Ground state of 5 logarithmic charges on the interval (0, 1) beside 2 fixed charges

5 classical unit charges move on the interval (0, 1), with the pair energy −ln|x − x′|. Each also has the energy U(x) = −(1/2) ln|x| − 2 ln|x − 1|, from a charge 1/2 fixed at 0 and a charge 2 fixed at 1. Find the lowest energy E₀, and how close small clusters come to it from below.

Bounds are rounded outwards (lower ones down, upper ones up). Gaps come from the printed bounds.

With the order fixed, every term is convex, so the energy lies above its tangent plane and a stationary point is that sector's minimum. Following Stieltjes, let y = Π(x − x_i). The force on x_i from the other mobile charges is y″/(2y′), and must equal U′ = −(1/2)/x − 2/(x − 1). So (x² − x)y″ + (5x − 1)y′ vanishes at all 5 zeros of y, and is a multiple of y. The leading power fixes the factor as 45.

The operator acts as x ↦ 5x − 1, x² ↦ 12x² − 4x, x³ ↦ 21x³ − 9x², x⁴ ↦ 32x⁴ − 16x³, x⁵ ↦ 45x⁵ − 25x⁴. Matching powers from the top, each coefficient is the one before times −25/13, −2/3, −3/11, −1/10, −1/45, so y is proportional to the shifted Jacobi polynomial 1287x⁵ − 2475x⁴ + 1650x³ − 450x² + 45x − 1, with zeros at 0.031, 0.154, 0.351, 0.583, 0.804.

The energy needs only symmetric functions. The discriminant Π(x_i − x_j)² is 2¹²·3⁻⁸·5⁵·7³·11⁻⁶·13⁻⁸, while |y(0)| = 3⁻²·11⁻¹·13⁻¹ and |y(1)| = 2³·3⁻²·7·11⁻¹·13⁻¹. So
E₀ = −12 ln 2 + 9 ln 3 − 2.5 ln 5 − 3.5 ln 7 + 5.5 ln 11 + 6.5 ln 13,
which lies between 20.596058 and 20.596059.

Cluster bounds, for comparison. Averaging over all subsets of m charges, E is 20/(m(m − 1)) times the mean energy of a subset in the weaker field tU, with t = (m − 1)/4. The same equation gives a subset's minimum. The last column is the gap per pair, relative to the unit coupling.
m | t | polynomial | best positions | minimum | factor | lower bound | gap
2 | 1/4 | 117x² − 90x + 5 | 0.06, 0.709 | 1.47514 | 10 | 14.751 | 58%
3 | 1/2 | 429x³ − 495x² + 135x − 5 | 0.044, 0.35, 0.76 | 5.42469 | 10/3 | 18.082 | 25%
4 | 3/4 | 25389x⁴ − 39060x³ + 18414x² − 2772x + 77 | 0.036, 0.217, 0.499, 0.787 | 11.78674 | 5/3 | 19.644 | 9.5%